Forces and potentials from energy bounds for ¹Σ⁺ and ³Σ⁺ in OHe⁸⁺ at R = 0.6 bohr

Two electrons move in the continuum around fixed nuclei: O and He are a distance R apart, where R = 0.6. In atomic units Ĥ = h₁ + h₂ + 1/r₁₂, with h = −∇²/2 − 8/r_O − 2/r_He. Energies omit the nuclear repulsion, 16/0.6 ≈ 26.667. The point group is C∞v, of whose rotations about the z axis only multiples of 45° are used to sort the states. In each of the sectors ¹Σ⁺ (totally symmetric) and ³Σ⁺, the levels are E₀ ≤ E₁ ≤ …, with each multiplet counted once. What does an enclosure of E₀ prove about the exact state?

Bounds are rounded outwards (lower ones and ρ down, upper ones up), and the factor 2λ + 2c − s is rounded up. Relative widths come from the printed numbers.

Certified lower bounds on the levels of h include −35.356 (1σ), −13.155 (2σ), −9.995 (3σ) and −6.119 (4σ). Their sums bound the levels of Ĥ, as the repulsion is positive. Bazley's projection, 1/r₁₂ ≥ (Q r₁₂ Q)⁻¹ with Q spanned by the pairs of 28 orbitals, restores part of it:

sector | some low configurations without repulsion | Bazley's E₀ ≥ | Bazley's E₁ ≥
¹Σ⁺ | (1σ)² −70.712, 1σ 2σ −48.511, 1σ 3σ −45.351 | −66.216 | −46.514
³Σ⁺ | 1σ 2σ −48.511, 1σ 3σ −45.351, 1σ 4σ −41.475 | −46.765 | −43.751

A normalized ψ of K correlated Gaussians has λ = ⟨Ĥ⟩ and r = (Ĥ − λ)ψ. Even with half its kinetic energy, h is certified to stay above −69. So with T the electrons' kinetic energy and any s > 0, Ĥ + c ≥ (T + s)/2 for c = 138 + s/2. Given ρ ≤ E₁ and μ ≥ ⟨r|(Ĥ + c)⁻¹|r⟩, the weighted Temple inequality bounds λ − E₀ by ε = μ(ρ + c)/(ρ − λ). Where Bazley's bound on E₀ is closer, ε is the distance to that. The part χ of ψ orthogonal to the exact state lies above ρ and has ⟨χ|Ĥ − E₀|χ⟩ ≤ ε, so ‖χ‖² ≤ b = ε/(ρ − λ) and ⟨χ|T|χ⟩ ≤ τ = 2ε + (2λ + 2c − s)b. By hydrogen's inequality ⟨χ|1/r|χ⟩ ≤ ‖χ‖‖∇χ‖, its 1/r₁₂ is at most √(bτ), and its Σ1/r over both electrons twice that. For an operator A ≥ 0, √⟨A⟩ obeys the triangle inequality, so the exact mean lies between the two values (√⟨ψ|A|ψ⟩ ± √⟨χ|A|χ⟩)², once the larger is divided by 1 − b. Each step is rounded outwards, with μ covering the rounding of λ, and each ± has one more unit in its last digit for the rounding of the root before it.

¹Σ⁺ has ρ = −46.52, s = 50 and c = 163. Some smaller bases give:

K | λ | μ | ε | b | τ | √(T in ψ) ± √τ | exact T
16 | −65.8655 | 0.0122 | 0.0735 | 0.00380 | 0.696 | 7.683 ± 0.836 | [46, 73]
32 | −65.87012 | 0.000954 | 0.00575 | 0.000298 | 0.0545 | 7.683 ± 0.235 | [55.4, 62.8]
64 | −65.870490 | 5.35×10⁻⁵ | 0.000323 | 1.67×10⁻⁵ | 0.00306 | 7.6833 ± 0.0555 | [58.1, 59.9]

At K = 128 (4.7 s), λ = −65.8705068 and μ = 5.52×10⁻⁶. Rounding up, ε = 0.0000333, b = 0.0000333/19.3505068 = 1.73×10⁻⁶, τ = 2·0.0000333 + 144.26·1.73×10⁻⁶ = 0.000317 and √(bτ) = 2.35×10⁻⁵.

A | mean in ψ | its root ± √(bound in χ) | exact mean | relative width
T | 59.03333 | 7.6833 ± 0.0180 | [58.75, 59.32] | 0.97%
1/r₁₂ | 4.679126 | 2.16313 ± 0.00486 | [4.658, 4.701] | 0.92%
Σ1/r_O | 15.351354 | 3.91808 ± 0.00687 | [15.29, 15.41] | 0.78%
Σ1/r_He | 3.386066 | 1.84013 ± 0.00687 | [3.360, 3.412] | 1.5%

³Σ⁺ has ρ = −43.76, s = 50 and c = 163. Some smaller bases give:

K | λ | μ | ε | b | τ | √(T in ψ) ± √τ | exact T
32 | −46.742 | 0.00966 | 0.023 | 0.00772 | 1.46 | 6.40 ± 1.22 | [26, 59]
64 | −46.7465 | 0.000679 | 0.0185 | 0.00620 | 1.17 | 6.40 ± 1.10 | [28, 57]
128 | −46.74682 | 7.29×10⁻⁵ | 0.00292 | 0.000978 | 0.185 | 6.400 ± 0.432 | [35, 47]

At K = 256 (17 s), λ = −46.746849 and μ = 1.63×10⁻⁵. Rounding up, ε = 0.000651, b = 0.000651/2.986849 = 0.000218, τ = 2·0.000651 + 182.51·0.000218 = 0.0411 and √(bτ) = 0.00300.

A | mean in ψ | its root ± √(bound in χ) | exact mean | relative width
T | 40.9645 | 6.400 ± 0.204 | [38.3, 43.7] | 13%
1/r₁₂ | 1.71468 | 1.3095 ± 0.0549 | [1.57, 1.87] | 17%
Σ1/r_O | 9.99879 | 3.1621 ± 0.0776 | [9.51, 10.50] | 9.9%
Σ1/r_He | 4.71787 | 2.1721 ± 0.0776 | [4.38, 5.07] | 15%

The total energy E is E₀ ∈ [λ − ε, λ] plus the centres' own [26.6666, 26.6667]. The virial theorem gives the force on a uniform stretch, −R dE/dR = E + ⟨T⟩:

state | E | E + ⟨T⟩ | dE/dR | the frame tends to
¹Σ⁺ | [−39.2040, −39.2038] | [19.5460, 20.1162] | [−33.53, −32.57] | expand
³Σ⁺ | [−20.0809, −20.0801] | [18.2191, 23.6199] | [−39.4, −30.3] | expand

The exact means are ordered as follows.
T: ³Σ⁺ < ¹Σ⁺
1/r₁₂: ³Σ⁺ < ¹Σ⁺
Σ1/r_O: ³Σ⁺ < ¹Σ⁺
Σ1/r_He: ¹Σ⁺ < ³Σ⁺